A ladder of bounds on the lowest ¹A₁, ³B₂ and ¹B₂ levels of Be₂H⁷⁺ (isosceles triangle with apex angle 30°, R = 0.8 bohr)

Two electrons move in the continuum around fixed nuclei: Be(1) and Be(2) are each a distance R from H, at an angle of 30°, where R = 0.8. In atomic units Ĥ = h₁ + h₂ + 1/r₁₂, with h = −∇²/2 − 4/r_Be(1) − 1/r_H − 4/r_Be(2). Energies omit the nuclear repulsion, 16/0.4141 + 2·4/0.8 ≈ 48.64. The point group is C2v, with Be(1) at (0, 0.21, −0.09), H at (0, 0, 0.69) and Be(2) at (0, −0.21, −0.09). In each of the sectors ¹A₁ (totally symmetric), ³B₂ (transforming like y) and ¹B₂, the levels are E₀ ≤ E₁ ≤ …, with each multiplet counted once. Enclose E₀.

Bounds are rounded outwards (lower ones and ρ down, upper ones up). Percentage gaps come from the printed numbers.

The simplest bound unites the centres. With the hydrogen-like g_A = −∇²/2 − 9/r_A, h = (4/9)g_Be(1) + (1/9)g_H + (4/9)g_Be(2), so dropping the repulsion and filling each g's shells gives at least −81 for singlets (1s²) and −50.625 for triplets (1s 2s). The states of h below −3.2 are counted by the eigenvalues above 1 of its Birman–Schwinger kernel. Expanding that in 1518 Sturmians, with a bound on the rest, shows that eigenvalue number 15 is at most 0.918, so there are only 14: 7×a₁ + 3×b₂ + 3×b₁ + a₂. Gaussian orbitals |i⟩ approximate those, and 3×b₂ + 3×b₁ + 5×a₁ + a₂ more, marked °, allow for correlation. Bounds on their residuals prove h ≥ Σ eᵢ|i⟩⟨i| − 3.2(1 − P), where P projects on all 26. These are the main ones used below, with their radius about the centre of charge, their mean inverse distance from each kind of centre (which shows where they sit) and their e:

orbital | √⟨r²⟩ | ⟨1/r_Be(1)⟩ | ⟨1/r_H⟩ | e
1a₁ | 0.362 | 3.77 | 1.29 | −20.455
1b₂ | 0.550 | 2.90 | 1.17 | −11.393
2a₁ | 0.741 | 1.63 | 1.95 | −8.804
3a₁ | 1.0 | 1.40 | 0.92 | −7.022
2b₂ | 1.3 | 1.11 | 0.93 | −4.854
4a₁ | 1.2 | 1.06 | 1.20 | −4.717
3b₂ | 1.3 | 0.99 | 0.81 | −4.455
4b₂° | 1.3 | 2.08 | 0.87 | −2.029

¹A₁ has 12·13/2 (a₁⊗a₁) + 6·7/2 (b₂⊗b₂) + 6·7/2 (b₁⊗b₁) + 2·3/2 (a₂⊗a₂) = 123 configurations. ³B₂ has 12·6 (a₁⊗b₂) + 6·2 (b₁⊗a₂) = 84 configurations. ¹B₂ has 12·6 (a₁⊗b₂) + 6·2 (b₁⊗a₂) = 84 configurations. Without repulsion a configuration has its bare energy, the sum of its e. A state with an electron outside P is only known to lie above −20.455 − 3.2 = −23.655, a ceiling on every bound from these orbitals. Bazley's projection restores part of the repulsion: by Cauchy–Schwarz, 1/r₁₂ is at least the operator that is (Q r₁₂ Q)⁻¹ on a set Q of configurations and 0 elsewhere, so that replacement lowers every level.

Alone in Q, a configuration is lifted by 1/⟨r₁₂⟩, which is less than its true ⟨1/r₁₂⟩, while the others stay at their bare energies. The lowest few are:

sector | configuration | bare | ⟨r₁₂⟩ | bare + 1/⟨r₁₂⟩ | ⟨1/r₁₂⟩
¹A₁ | (1a₁)² | −20.455 − 20.455 = −40.910 | 0.4543 | −38.71 | 2.90
¹A₁ | 1a₁ 2a₁ | −20.455 − 8.804 = −29.259 | 0.7412 | −27.91 | 1.76
¹A₁ | 1a₁ 3a₁ | −20.455 − 7.022 = −27.477 | 0.9794 | −26.46 | 1.42
¹A₁ | 1a₁ 4a₁ | −20.455 − 4.717 = −25.172 | 1.168 | −24.32 | 1.06
³B₂ | 1a₁ 1b₂ | −20.455 − 11.393 = −31.848 | 0.6810 | −30.38 | 1.71
³B₂ | 1a₁ 2b₂ | −20.455 − 4.854 = −25.309 | 1.317 | −24.55 | 0.924
³B₂ | 1a₁ 3b₂ | −20.455 − 4.455 = −24.910 | 1.262 | −24.12 | 0.942
³B₂ | 1a₁ 4b₂° | −20.455 − 2.029 = −22.484 | 1.158 | −21.62 | 1.33
¹B₂ | 1a₁ 1b₂ | −20.455 − 11.393 = −31.848 | 0.4998 | −29.85 | 2.77
¹B₂ | 1a₁ 2b₂ | −20.455 − 4.854 = −25.309 | 1.309 | −24.55 | 1.05
¹B₂ | 1a₁ 3b₂ | −20.455 − 4.455 = −24.910 | 1.258 | −24.12 | 0.985
¹B₂ | 1a₁ 4b₂° | −20.455 − 2.029 = −22.484 | 1.147 | −21.61 | 1.58

With Q made of all configurations of the lowest orbitals (10 s in all), each sector's first two levels are bounded as follows:

orbitals | size of Q in ¹A₁ | E₀ ≥ | E₁ ≥ | size of Q in ³B₂ | E₀ ≥ | E₁ ≥ | size of Q in ¹B₂ | E₀ ≥ | E₁ ≥
1 | 1 | −38.709 | −29.259 | 0 | −31.848 | −25.309 | 0 | −31.848 | −25.309
2 | 2 | −38.655 | −29.259 | 1 | −30.380 | −25.309 | 1 | −29.848 | −25.309
3 | 4 | −38.640 | −27.900 | 2 | −30.378 | −25.309 | 2 | −29.847 | −25.309
4 | 5 | −38.631 | −27.899 | 2 | −30.378 | −25.309 | 2 | −29.847 | −25.309
6 | 10 | −38.566 | −27.895 | 6 | −30.333 | −24.910 | 6 | −29.776 | −24.910
9 | 18 | −38.563 | −27.879 | 13 | −30.323 | −24.530 | 13 | −29.756 | −24.492
14 | 41 | −38.541 | −27.826 | 24 | −30.315 | −24.527 | 24 | −29.752 | −24.491
20 | 76 | −38.493 | −27.728 | 50 | −30.283 | −24.465 | 50 | −29.632 | −24.403
26 | 123 | −38.295 | −27.667 | 84 | −30.199 | −24.442 | 84 | −29.438 | −24.354

For a normalized ψ of K symmetrized correlated Gaussians, λ = ⟨Ĥ⟩ is an upper bound and r = (Ĥ − λ)ψ is the residual. If λ < ρ ≤ E₁, then (Ĥ − E₀)(Ĥ − ρ) ≥ 0, which gives Temple's E₀ ≥ λ − ‖r‖²/(ρ − λ). Even with half its kinetic energy, h is certified to stay above −30. So with T the electrons' kinetic energy and any s > 0, Ĥ + c ≥ (T + s)/2 for c = 60 + s/2. Dividing the product by Ĥ + c discounts the residual's short wavelengths, and gives the weighted bound E₀ ≥ λ − μ(ρ + c)/(ρ − λ) for a certified μ ≥ 2⟨r|(T + s)⁻¹|r⟩. Both norms are rounded up far enough to cover the rounding of λ.

¹A₁ has ρ = −27.667, s = 10 and c = 65:

K | λ | ‖r‖² | μ | Temple's bound | weighted bound | seconds
2 | −37.759 | 191 | 0.832 | −56.7 | −40.837 | 0.05
4 | −38.017 | 107 | 0.215 | −48.4 | −38.793 | 0.1
8 | −38.092 | 47.0 | 0.0527 | −42.61 | −38.281 | 0.2
16 | −38.1099 | 33.2 | 0.0101 | −41.29 | −38.1461 | 0.4
32 | −38.11358 | 12.8 | 0.00109 | −39.34 | −38.11748 | 1.2
64 | −38.113939 | 4.36 | 9.44×10⁻⁵ | −38.532 | −38.114277 | 4.0
128 | −38.1139697 | 1.84 | 1.01×10⁻⁵ | −38.291 | −38.1140058 | 13

In the last row ρ − λ = 10.4469697, so the weighted bound subtracts 1.01×10⁻⁵·37.333/10.4469697 ≤ 0.0000361.

³B₂ has ρ = −24.442, s = 20 and c = 70:

K | λ | ‖r‖² | μ | Temple's bound | weighted bound | seconds
4 | −29.957 | 124 | 0.371 | −52.5 | −33.022 | 0.08
8 | −30.126 | 68.3 | 0.0734 | −42.2 | −30.715 | 0.2
16 | −30.156 | 35.4 | 0.0157 | −36.36 | −30.282 | 0.5
32 | −30.1631 | 20.4 | 0.00213 | −33.73 | −30.1801 | 1.2
64 | −30.16404 | 5.99 | 0.000213 | −31.22 | −30.16574 | 3.8
128 | −30.164112 | 2.79 | 3.26×10⁻⁵ | −30.652 | −30.164372 | 13
256 | −30.1641216 | 1.21 | 8.08×10⁻⁶ | −30.376 | −30.1641860 | 44

In the last row ρ − λ = 5.7221216, so the weighted bound subtracts 8.08×10⁻⁶·45.558/5.7221216 ≤ 0.0000644.

¹B₂ has ρ = −24.354, s = 20 and c = 70:

K | λ | ‖r‖² | μ | Temple's bound | weighted bound | seconds
4 | −29.024 | 119 | 0.417 | −54.6 | −33.100 | 0.09
8 | −29.201 | 67.4 | 0.0946 | −43.2 | −30.092 | 0.2
16 | −29.239 | 35.4 | 0.0239 | −36.49 | −29.463 | 0.5
32 | −29.2500 | 16.6 | 0.00355 | −32.65 | −29.2831 | 1.2
64 | −29.25128 | 5.52 | 0.000331 | −30.38 | −29.25437 | 3.5
128 | −29.251404 | 3.04 | 3.97×10⁻⁵ | −29.873 | −29.251775 | 12
256 | −29.2514167 | 1.33 | 7.73×10⁻⁶ | −29.523 | −29.2514888 | 47

In the last row ρ − λ = 4.8974167, so the weighted bound subtracts 7.73×10⁻⁶·45.646/4.8974167 ≤ 0.0000721.

Here are the lower bounds together. In brackets is each one's gap to the best upper bound, relative to the ionization energy (the ion's ground energy, from a separate trial function, less this level's upper bound: −20.453 + 38.113 = 17.660 for ¹A₁, −20.453 + 30.164 = 9.711 for ³B₂, −20.453 + 29.251 = 8.798 for ¹B₂).

method | ¹A₁ | ³B₂ | ¹B₂
united centres | −81 (243%) | −50.625 (211%) | −81 (588%)
bare | −40.910 (16%) | −31.848 (17%) | −31.848 (30%)
Bazley, one configuration | −38.709 (3.4%) | −30.380 (2.2%) | −29.848 (6.8%)
Bazley, 26 orbitals | −38.295 (1.0%) | −30.199 (0.36%) | −29.438 (2.1%)
Temple | −38.291 (1.0%) | −30.376 (2.2%) | −29.523 (3.1%)
weighted | −38.1140058 (0.00020%) | −30.1641860 (0.00066%) | −29.2514888 (0.00082%)
E₀ ∈ | [−38.1140058, −38.1139697] | [−30.1641860, −30.1641216] | [−29.2514888, −29.2514167]

³B₂ − ¹A₁ is in [7.9497837, 7.9498842], and the first row whose bound on ³B₂ proves that order is "bare". ¹B₂ − ¹A₁ is in [8.8624809, 8.8625891], and the first row whose bound on ¹B₂ proves that order is "bare". Adding at least 48.637 for the centres puts ¹A₁ above 10.522, at least 26.522 above separated ground-state Be³⁺ + Be³⁺ + H⁺ (−8 − 8 = −16). Adding at least 48.637 for the centres puts ³B₂ above 18.472, at least 34.472 above separated ground-state Be³⁺ + Be³⁺ + H⁺. The lowest triplet is ³B₂, as the same methods give ³A₁ ≥ −27.889, ³B₁ ≥ −27.247 and ³A₂ ≥ −23.959. The last trial functions have these means, which are not bounds (Σ runs over the electrons, and equivalent centres are averaged):

state | kinetic energy | r₁₂ | 1/r₁₂ | Σ1/r_Be(1) | Σ1/r_H
¹A₁ | 20.492 | 0.484 | 2.690 | 7.339 | 2.586
³B₂ | 22.757 | 0.707 | 1.648 | 6.514 | 2.454
¹B₂ | 21.161 | 0.570 | 2.419 | 6.298 | 2.444